A lower bound on the ¹S energy of Pd⁴²⁺ from three moments of the distance between electrons

In Pd⁴²⁺, N = 4 electrons move around a fixed nucleus of charge Z = 46. In atomic units their nonrelativistic Hamiltonian is H = Σ h_i + Σ 1/r_ij, with h = −½∇² − Z/r and the second sum over the 6 pairs. We bound E, the lowest energy with total spin S = 0, orbital angular momentum L = 0 and even parity, in the continuum and not just in a basis set. H conserves those and the z components of S and L, so we fix them all. States and levels of H always mean those of this sector. Working is shown rounded, but the final bounds have been verified in interval arithmetic from the exact integrals. Bounds on E are rounded outwards, and the windows between them come from the printed numbers. Some other working uses unrounded values, so its last digits may not match, and a number printed as zero may only be small.

Shells and pairs
The levels of h are −Z²/2n², which is −1058 for the K shell (1s) and −264.5 for the L shell (2s and 2p). Call everything orthogonal to them external, or X. There h ≥ −Z²/18 = −117.6. The lowest occupation of the shells is K²L², with a one-electron energy of −(5/4)Z² = −2645. It has two ¹S terms, from the configurations A = 1s² 2s² and B = 1s² 2p².

The mean of any function of r₁₂ in a pair state is a combination of the direct and exchange radial integrals F^k and G^k of its k-th Legendre component. For Z = 1 these are:
integral | r₁₂ | 1/r₁₂ | 1/r₁₂²
F⁰(1s,1s) | 35/16 | 5/8 | 2/3
F⁰(1s,2s) | 1007/162 | 17/81 | 0.09007
G⁰(1s,2s) | −896/19683 | 16/729 | 512/10935
F⁰(1s,2p) | 2549/486 | 59/243 | 0.08833
G¹(1s,2p) | −896/2187 | 112/2187 | 256/3645
F⁰(2s,2s) | 2167/256 | 77/512 | 4/105
G¹(2s,2p) | −837/256 | 45/512 | 3/56
F⁰(2p,2p) | 1815/256 | 93/512 | 11/210
F²(2p,2p) | −165/256 | 45/512 | 2/21

They scale as 1/Z, Z and Z². Here are the pair states at Z = 46, with the mean number of pairs that the ¹S terms have in each.
pair | number in A | number in B | integrals | ⟨r₁₂⟩ | ⟨1/r₁₂⟩ | ⟨1/r₁₂²⟩
1s² ¹S | 1 | 1 | F⁰ | 0.04755 | 28.75 | 1411
1s2s ¹S | 1 | 0 | F⁰ + G⁰ | 0.1341 | 10.66 | 289.7
1s2s ³S | 3 | 0 | F⁰ − G⁰ | 0.1361 | 8.645 | 91.51
1s2p ¹P° | 0 | 1 | F⁰ + (1/3)G¹ | 0.1110 | 11.95 | 236.4
1s2p ³P° | 0 | 3 | F⁰ − (1/3)G¹ | 0.1170 | 10.38 | 137.4
2s² ¹S | 1 | 0 | F⁰ | 0.1840 | 6.918 | 80.61
2p² ¹S | 0 | 1 | F⁰ + (2/5)F² | 0.1485 | 9.973 | 191.4
The pairs 2s² ¹S and 2p² ¹S have the same symmetry. The element between them, −G¹(2s,2p)/√3, is 0.04104 for r₁₂, −2.334 for 1/r₁₂ and −65.45 for 1/r₁₂². That is all that connects A and B.

The upper bound
Summed over the pairs, the repulsion is 28.75 + 10.66 + 3·8.645 + 6.918 = 72.3 in A, likewise 81.8 in B, and −2.3 between them. The lower eigenvalue of that matrix is 71.7, so the hydrogenic state has the energy −2573.3. With Z − q in place of Z in its orbitals, it has −(5/4)(Z² − q²) + 1.559(Z − q). That is least at q = 0.624, and gives E ≤ −2573.7. Hydrogenic orbitals with the separate charges 45.7 for 1s and 44.8 for 2s, made orthogonal in order of n, give E ≤ −2573.4 from A alone, which is no better.

A first lower bound
Bazley's inequality says that 1/r₁₂ ≥ Π(Π r₁₂ Π)⁻¹Π for any projector Π on pair states. For each pair we may choose Π according to where the other electrons are, since that commutes with everything that acts on the pair. Take Π to project on the KK, KL or LL pair states, whichever makes the number of K electrons 2. The resulting Hamiltonian conserves the occupation of the shells. With two K electrons, each pair within the K and L shells keeps a repulsion of 1/⟨r₁₂⟩. The exception is 2s² ¹S with 2p² ¹S, whose 2 × 2 matrix has to be inverted. That gives them 5.791 and 7.175, with −1.600 between them. All other pairs keep nothing.

In K²L² the repulsion kept is 21.03 + 7.455 + 3·7.346 + 5.791 = 56.3 in A, likewise 62.9 in B, and −1.6 between them. The lower eigenvalue of that matrix is 55.9, which gives an energy of −2589.1. In K²LX, the K and L electrons must have spin 1/2. Of such terms, 1s² 2s ²S keeps the least repulsion, 21.03 + (1/2)·7.455 + (3/2)·7.346 = 35.8. In the same way, each other occupation that occurs in the sector has a floor under its energy.
occupation | one-electron energy ≥ | lowest term | repulsion kept | floor
K²LX | −2498.1 | 1s² 2s ²S | 35.8 | −2462.3
K²X² | −2351.1 | 1s² ¹S | 21.0 | −2330.1
KL³ | −1851.5 | – | 0 | −1851.5
KL²X | −1704.6 | – | 0 | −1704.6
KLX² | −1557.6 | – | 0 | −1557.6
L⁴ | −1058.0 | – | 0 | −1058.0
L³X | −911.1 | – | 0 | −911.1
L²X² | −764.1 | – | 0 | −764.1
Of the remaining occupations that symmetry doesn't rule out, KX³ has the lowest floor, −1410.7.
Every floor is higher, so E ≥ −2589.1.

Spending the spare energy
The other occupations have energy to spare, and we can trade it for more repulsion in the lowest one. Write V = 1/r₁₂, W = Π(Π r₁₂ Π)⁻¹Π and Q = 1 − Π. Bazley's inequality loses Δ = ΠVΠ − W. For any operator Y, expanding (1 − r₁₂Y)†V(1 − r₁₂Y) ≥ 0 gives V ≥ Y + Y† − Y†r₁₂Y. With Y = (1 − τ)W + τVΠ, that is V ≥ ΠVΠ − (1 − τ)²Δ + τ(QVΠ + ΠVQ). The last term takes the pair out of Π, and we remove it by completing a square with any κ > 0:
V ≥ ΠVΠ − (1 − τ)²Δ − τ²σ²/κ − κQ, where σ² = ΠV²Π − (ΠVΠ)².
The best τ is Δκ/(Δκ + σ²), which recovers τΔ. In return, a pair that is outside Π now attracts with strength κ. We use this only where the other electrons' shells are those of K²L² less a pair in Π, with its own κ and τ for KK, KL and LL pairs, and keep Bazley's inequality elsewhere.

For example, 1s2s ³S has Δ = 8.645 − 1/0.1361 = 1.30 and σ² = 91.51 − 8.645² = 16.8. For small κ a class of pairs recovers about κΔ²/σ². Summed over the pairs:
pairs | Δ | σ² | Δ²/σ² in A
KK | 7.72 | 584 | 0.10
KL | 7.10 in A, 8.46 in B | 226 in A, 182 in B | 0.22
LL | 1.13 in A, 2.80 in B, −0.734 between | 27.3 in A, 86.5 in B, −26.0 between | 0.047

Each other occupation pays for every pair whose removal leaves the same shells as removing a pair from K²L². Its spare energy, the height of its floor above −2589.1, has to cover both that payment and the gain in the bound.
occupation | spare energy | payment
K²LX | 126.8 | 2κ_KL + κ_LL
K²X² | 259.0 | κ_LL
KL³ | 737.6 | 3κ_KK + 3κ_KL
KL²X | 884.5 | κ_KK + 2κ_KL
KLX² | 1031 | κ_KL
L⁴ | 1531 | 6κ_KK
L³X | 1678 | 3κ_KK
L²X² | 1825 | κ_KK

The occupation with the least to spare for each payment is K²LX. A unit of its spare energy buys at first 0.22/2 = 0.11 from KL pairs or 0.047 from LL pairs. It pays nothing for KK pairs, so only the other occupations limit κ_KK. We optimize the prices in several forms, to two digits, and note which occupation has the least left over.
form | κ_KK | κ_KL | κ_LL | least left over | gain
all equal | 39 | 39 | 39 | K²LX | 7.2
only KK pairs | 240 | 0 | 0 | KL³ | 5.9
only KK and KL pairs | 180 | 58 | 0 | K²LX | 10.1
only KK and LL pairs | 240 | 0 | 120 | K²LX | 6.6
all free | 190 | 49 | 18 | K²LX | 10.3

The proof
KK pairs: σ²/κ is 584/190 = 3.07, so take τ = 0.72 ≈ 7.72/(7.72 + 3.07). The loss is 0.28²·7.72 + 0.72²·3.07 = 2.20.
KL pairs: σ²/κ is 226/49 = 4.62, so take τ = 0.61 ≈ 7.10/(7.10 + 4.62). The loss is 0.39²·7.10 + 0.61²·4.62 = 2.80 in A, 2.67 in B.
LL pairs: σ²/κ is 27.3/18 = 1.52, so take τ = 0.43 ≈ 1.13/(1.13 + 1.52). The loss is 0.57²·1.13 + 0.43²·1.52 = 0.647 in A, 1.80 in B, −0.506 between.
So K²L² keeps a repulsion of 66.6 in A, 75.2 in B and −1.8 between them, with the lower eigenvalue 66.2, for an energy of −2578.8. After paying, the lowest other floors are −2462.3 − 2·49 − 18 = −2578.3 for K²LX, −1851.5 − 3·190 − 3·49 = −2568.5 for KL³ and −2330.1 − 18 = −2348.1 for K²X².

Result
−2578.8 ≤ E ≤ −2573.7. The window of 5.1 is 7.1% of the hydrogenic state's repulsion, where Bazley's inequality alone left 15.4.